Cr²²⁺, 2p3p ¹P: a two-sided bound from the variance of an open-shell trial state

Electrons 1 and 2 move around a fixed nucleus of charge 24. Their distances from it are a and b, and from each other u, and ∇ acts on the coordinates of both. E is the lowest level with orbital angular momentum 1 and even parity whose spatial part is symmetric in 1 and 2. In units of 1/24 bohr and 576 hartree
  H = −∇²/2 + V, with V = −1/a − 1/b + 1/(24u).
The task is to bound E from both sides, without a basis set.

The configurations are |a − b| ≤ u ≤ a + b. The cosines of the triangle's angles at 1, 2 and the nucleus are c₁ = (a² + u² − b²)/(2au), c₂ = (b² + u² − a²)/(2bu) and c = (a² + b² − u²)/(2ab). The Cartesian coordinates x₁, y₁, x₂, y₂ are measured from the nucleus. States of this symmetry can be taken to be ψ = χ(F(a, b, u) − F(b, a, u)), where χ = x₁y₂ − y₁x₂. As ∇²χ = 0, ∇²(χf) = χΔf, where Δf = ∇²f + 2∇χ·∇f/χ. Then
  |∇a|² = 1, |∇b|² = 1, |∇u|² = 2, ∇a·∇b = 0, ∇a·∇u = c₁, ∇b·∇u = c₂, Δa = 4/a, Δb = 4/b, Δu = 8/u.
Hψ has the same form, with F replaced by VF − ΔF/2.

Let E₊ be the next level of this symmetry, or the start of its continuum if there is none. On these states (H − E)(H − E₊) ≥ 0, as no level lies between. For a trial state with ⟨H⟩ < E₊ and variance σ² = ⟨H²⟩ − ⟨H⟩², that gives
  ⟨H⟩ − σ²/(E₊ − ⟨H⟩) ≤ E ≤ ⟨H⟩ (Temple's inequality).
E₊ may be replaced by a proved lower bound that is still above ⟨H⟩, but not by a variational estimate, which is too high. So first bound E₊ from below.

Leaving out the repulsion can only lower each level. In what is left, K = −∇²/2 − 1/a − 1/b, the electrons move independently in hydrogen-like orbitals of energy −1/(2n²). Its lowest states of this symmetry are 2p3p, 2p4p, 2p5p and so on, so this alone gives E₊ ≥ −5/32 ≈ −0.156. From here on, proved bounds are rounded outwards at each step, starting from unrounded values. The final window comes from the printed bounds, as does its share of the binding energy, which is rounded up.

To keep part of the repulsion, use Bazley's projection. For orthonormal states |i⟩ and the matrix U with entries ⟨i|u|j⟩, Cauchy–Schwarz gives 1/u ≥ Σ|i⟩(U⁻¹)ᵢⱼ⟨j|. Take the N lowest states of K. Then H is above an operator that is K + U⁻¹/24 on their span, and K on the rest.
  state | level of K | its row of U, up to the diagonal
  2p3p | −13/72 | 13.7896
  2p4p | −5/32 | −3.4012, 23.7050
E₊ is at least the smaller of the N × N matrix's second eigenvalue and the first level of K that is left out.
  N | second eigenvalue | first level left out
  2 | −0.1545 | −0.1450
With the exact U, N = 2 proves E₊ ≥ −0.1545.

Now take F = P exp(−S), with S = αa + βb, where α < β, so that electron 1 is the outer one. Then
  VF − ΔF/2 = (WP + ∇S·∇P − ΔP/2) exp(−S), with W = V + ΔS/2 − |∇S|²/2 = (2α − 1)/a + (2β − 1)/b + 1/(24u) − α²/2 − β²/2.
The variance is the squared norm of (H − ⟨H⟩)ψ for a normalized ψ. Minimizing σ² itself can drift to the higher, more diffuse levels, where it is smaller. A large variational calculation, which is no part of the proof, puts E near e = −0.1772 (computed), so minimize ⟨(H − e)²⟩ = σ² + (⟨H⟩ − e)² instead.
Each round shows how much of the variance lies in a few regions, which are set from that calculation, but chooses its term by scanning a fixed list of 36 terms for P. Any that push α too low or above 0.94β are set aside. The best of the rest, one of the next four and a few drawn at random are shortlisted and optimized more precisely, and the best of them is kept. The tables leave out near-ties with it. For each state that is kept, P is optimized again after S is rounded. These rounds are only computed, and the last state is then treated rigorously.

The outer orbital has one radial node, so start with S = 0.323a + 0.5b and P = −5.63 + a.
Then ⟨H⟩ ≈ −0.17720612 and σ² ≈ 4.5×10⁻⁷. Temple's correction is about 4.5×10⁻⁷/0.023 ≈ 2.0×10⁻⁵.

Round 1. Of six regions, which may overlap, those with the most variance are:
  region | probability | share of σ²
  u < 8 | 7% | 51%
  max(a, b) < 8 | 7% | 30%
  c > 0.7 | 6% | 47%
Some shortlisted terms have these values of ∇S·∇g − Δg/2:
  g = b²/(10 + a + b)²: −5/(10 + a + b)² + 2βb/(10 + a + b)² + 4b²/(a(10 + a + b)³) + 8b/(10 + a + b)³ − 2αb²/(10 + a + b)³ − 2βb²/(10 + a + b)³ − 6b²/(10 + a + b)⁴
  g = a² + b² − u²: 2αa + 2βb − 2αuc₁ − 2βuc₂
  g = u²: −10 + 2αuc₁ + 2βuc₂
With all the parameters optimized again for each shortlisted term:
  term | its coefficient | ⟨(H − e)²⟩
  (a − b)²/(10 + a + b)² | no gain (meaning under about 1%)
  b²/(10 + a + b)² | no gain
  a² + b² − u² | −0.00074 | 1.45×10⁻⁷
  u² | 0.00075 | 1.48×10⁻⁷
  au/(20 + u) | 0.058 | 5.70×10⁻⁸
Keep au/(20 + u). Rounded, S = 0.3245a + 0.5b and P = −5.7 + a + 0.06au/(20 + u).
Then ⟨H⟩ ≈ −0.177208627 and σ² ≈ 5.8×10⁻⁸. Temple's correction is about 5.8×10⁻⁸/0.023 ≈ 2.5×10⁻⁶.

Round 2. Of six regions, which may overlap, those with the most variance are:
  region | probability | share of σ²
  u < 8 | 7% | 49%
  max(a, b) < 8 | 7% | 31%
  c > 0.7 | 6% | 36%
Some shortlisted terms have these values of ∇S·∇g − Δg/2:
  g = bu: −4b/u − 2u/b − c₂ + βu + αbc₁ + βbc₂
With all the parameters optimized again for each shortlisted term:
  term | its coefficient | ⟨(H − e)²⟩
  (a² + b² − u²)/(10 + a + b) | no gain
  bu | 0.0024 | 1.06×10⁻⁸
  u/(10 + a + b) | −0.33 | 2.74×10⁻⁸
  (a − b)²/(10 + a + b)² | −0.093 | 5.00×10⁻⁸
Keep bu. Rounded, S = 0.3248a + 0.5027b and P = −5.62 + a + 0.06au/(20 + u) + 0.0024bu.
Then ⟨H⟩ ≈ −0.177208770 and σ² ≈ 1.1×10⁻⁸. Temple's correction is about 1.1×10⁻⁸/0.023 ≈ 4.8×10⁻⁷.
In one more round, ⟨(H − e)²⟩ falls below the search's tolerance, and the search stops without keeping that state.

For the last state kept, quadrature with rigorous error bounds gives ⟨H⟩ ≈ −0.1772087702 and σ² ≤ 1.07×10⁻⁸. Temple's correction is at most 1.07×10⁻⁸/0.0227 ≤ 4.72×10⁻⁷, which proves −0.177209243 ≤ E ≤ −0.177208770.

The window is 4.7×10⁻⁷ wide, at most 9.1×10⁻⁶ of the binding energy below the continuum for this symmetry at −0.125. For comparison, the large variational calculation gives E ≈ −0.177209 (computed).